Casimir bounds for Cu₆Mn₂ as an 8-site fragment of the honeycomb lattice

Sites 1, 8 are Mn²⁺ (s = 5/2); sites 2…7 are Cu²⁺ (s = 1/2). H = Σ J Sᵢ·Sⱼ over 7 bonds (model values, cm⁻¹):
J = 40 on 2–3, 2–5, 3–6, 4–7, 6–7
J = 30 on 1–3, 6–8
Bound E₀, the lowest of its 2304 energies, by splitting H into solvable pieces.

Bounds are rounded outwards (lower ones down, upper ones up). Gaps, the slack and its shares come from the printed numbers.

If H is a sum of pieces, E₀ is at least the sum of their lowest eigenvalues. S(A) sums the spins on the sites A, so S(A)² = Σ s(s+1) + 2Σ Sᵢ·Sⱼ. Two such spins of sizes a and b, coupled to c (written a ⊗ b → c), have S(A)·S(B) = [c(c+1) − a(a+1) − b(b+1)]/2. Images are under (1 8)(2 7)(3 6)(4 5).

Minimizing each bond, E₀ ≥ −2×30×(1/2)×(5/2 + 1) − 5×40×(1/2)×(1/2 + 1) = −255. That would need S₃·S(1,2,6) = −1.75 − 2×0.75 = −3.25, below its minimum −2.25.

A star is a site with some of its neighbours. A linear program shares the couplings among stars:
  40 S₂·S(3,5) ≥ −40×(1/2)×(1 + 1) = −40; likewise S₇·S(4,6)
  20 S₃·S(1,6) ≥ −20×(1/2)×(3 + 1) = −40; likewise S₆·S(3,8)
  10 S₁·S₃ ≥ −10×(1/2)×(5/2 + 1) = −17.5; likewise S₆·S₈
Pairs in several pieces get their full J: 20 + 10 = 30 on 1–3; 2×20 = 40 on 3–6 (and pairs equivalent by symmetry). So E₀ ≥ −2×40 − 2×40 − 2×17.5 = −195.

Any state's mean energy bounds E₀ from above. A collinear state with 3, 5, 7, 8 down satisfies every bond and gives −2×37.5 − 5×10 = −125. In a coupled state Sᵢ acts as gᵢS(A) (projection theorem), with g = 1 at first. Joining A to B adds the energy K times the product S(A)·S(B), where K = Σ J gᵢgⱼ over the bonds between them:
  Align S(1,6) to 3: g = 1/6 for s = 1/2 and 5/6 for s = 5/2.
  Align S(3,8) to 3: g = 1/6 for s = 1/2 and 5/6 for s = 5/2.
  S₄ with S₇, 1/2 ⊗ 1/2 → 0: product (0 − 0.75 − 0.75)/2 = −0.75, K = 40, energy −30.
  S₂ with S₅, 1/2 ⊗ 1/2 → 0: product (0 − 0.75 − 0.75)/2 = −0.75, K = 40, energy −30.
  S(1,6) with S(3,8), 3 ⊗ 3 → 0: product (0 − 12 − 12)/2 = −12, K = 2×30×(1/6)×(5/6) + 40×(1/6)×(1/6) = 85/9, energy −340/3.
So E₀ ≤ −2×30 − 340/3 = −520/3, with S = 0.

method | certified E₀ | relative gap to −181.475
7 bonds | ≥ −255.00 | 41%
+ 10 stars | ≥ −195.00 | 7.5%
+ mixtures of S(A)², S(B)², S(A)·S(B) (0.1 s) | ≥ −195.00 | 7.5%
SDP, ⟨O†O⟩ ≥ 0 for O linear in the spins (16 moments, <0.1 s) | ≥ −303.71 | 67%
SDP, O quadratic (152 moments, <0.1 s) | ≥ −181.542 | 0.037%
collinear | ≤ −125.00 | 31%
coupled | ≤ −173.33 | 4.5%
diagonalization (blocks ≤ 63, <0.1 s) | −181.476 to −181.475 | 0

Uncertified ⟨Sᵢ·Sⱼ⟩, averaged over images, in the ground state (coupled state in brackets): −1.67 (−1.67) on 1–3, −0.20 (0.00) on 2–3, −0.69 (−0.75) on 2–5, −0.26 (−0.33) on 3–6. The last split's slack, −181.475 + 195 = 13.525, divides among its pieces by how far their means in that state (from unrounded correlations) exceed their minima:
piece | mean | minimum | share with images
40 S₂·S(3,5) | −35.5 | −40 | 67%
20 S₃·S(1,6) | −38.6 | −40 | 21%
10 S₁·S₃ | −16.65 | −17.5 | 13%
Rounding makes the shares total 101%.

Diagonalization finds S = 0 for the ground state. It puts other total spins, led by 1, above −180.571, so at least 0.904 cm⁻¹ higher.